Particular solutions in a notched hexagon

The vertices are A(2, 0), B(3, 1), C(5, 1), D(3, 5), E(1, 3) and F(0, 1), anticlockwise. Enclose the lowest eigenvalues of the continuum −∇² with hard walls.

Bounds are rounded outwards (lower ones down, upper ones up), and the relative error ε is rounded up.

In polar coordinates about a corner, with θ = 0 on the next side and continuous across the polygon, write [ν] = J_ν(1.32r) sin νθ. If ν is a multiple of 180°/angle, this vanishes on both adjacent sides. The sum u of the terms below solves −∇²u = 1.32²u exactly, and is fitted to be small on the walls. Every fit starts from an accurate finite-element estimate of the level.

corner | angle | terms | r, θ at (2.5, 2.5) | value there
A | 108.43° | 3.22[1.660] − 0.85[3.320] | 2.550, 33.7° | 0.914
B | 225° | 1.45[4/5] − 0.07[8/5] − 0.77[12/5] − 1.25[16/5] + 5.24[4] + 2.58[24/5] | 1.581, 108.4° | 1.247
C | 63.43° | −1.5[2.838] | 2.915, 32.5° | −0.657
D | 71.57° | 1.34[2.515] | 2.550, 33.7° | 0.597
E | 161.57° | 2.79[1.114] − 1.32[2.228] + 0.39[3.342] − 4.66[4.456] | 1.581, 98.1° | 1.631
F | 90° | −5.51[2] + 3.74[4] | 2.915, 57.5° | −2.734

side | u at its midpoint, corner by corner | proved bound on its size along the side
AB | 0.3173 − 0.0799 + 0.4893 − 0.7210 = 0.0057 | 0.0079
BC | −0.6402 + 0.0764 − 1.0800 + 1.6470 = 0.0032 | 0.0084
CD | −0.2381 − 0.5049 + 0.3115 + 0.4370 = 0.0055 | 0.011
DE | −0.7371 + 1.7990 − 0.2107 − 0.8450 = 0.0062 | 0.012
EF | 1.2524 − 1.2837 − 0.0256 + 0.0604 = 0.0035 | 0.017
FA | 0.5979 + 0.1327 − 0.2129 − 0.5075 = 0.0102 | 0.013

On the disc of radius 1.4 about (2.5, 2.5), the angular mean of u is 0.998 J₀(1.32r), whose square integrates to 0.998²π×1.4²(J₀² + J₁²), with J₀ = 0.312 and J₁ = 0.582 at the rim. So ‖u‖ ≥ 1.63. Then ε = (wall maximum)√area/‖u‖ ≤ 0.017√12.5/1.63 ≤ 0.037, and Moler–Payne puts a level between 1.32²/(1 ± ε), in [1.68, 1.81]. It is λ₁, since finite elements prove λ₂ ≥ 3.60. Longer sums, with the wavenumber refitted, give:

terms | relative error ε | lower | upper | time
24 | 0.0021 | 1.7409 | 1.7483 | 0.3 s
32 | 0.00016 | 1.74431 | 1.74488 | 0.4 s
40 | 1.2×10⁻⁵ | 1.744571 | 1.744614 | 0.5 s
48 | 2.7×10⁻⁶ | 1.7445880 | 1.7445976 | 0.5 s

With one corner left out and all 40 terms placed at the others, ε is 0.16 without B (ν = 4/5), 0.022 without E (ν = 1.114), 0.0037 without A (ν = 1.660), 0.00037 without D (ν = 2.515), 5.9×10⁻⁵ without C (ν = 2.838) and 4.6×10⁻⁵ without F (ν = 2).

Higher levels are enclosed in the same way, and numbered by finite-element bounds on their neighbours.

level | the one before ≤ | the next ≥ | ε, 48 terms | enclosure
2 | 1.75 | 4.71 | 2.4×10⁻⁶ | 3.627098 to 3.627116
3 | 3.63 | 6.40 | 1.0×10⁻⁵ | 4.755194 to 4.755290
4 | 4.76 | 7.28 | 1.3×10⁻⁵ | 6.47933 to 6.47951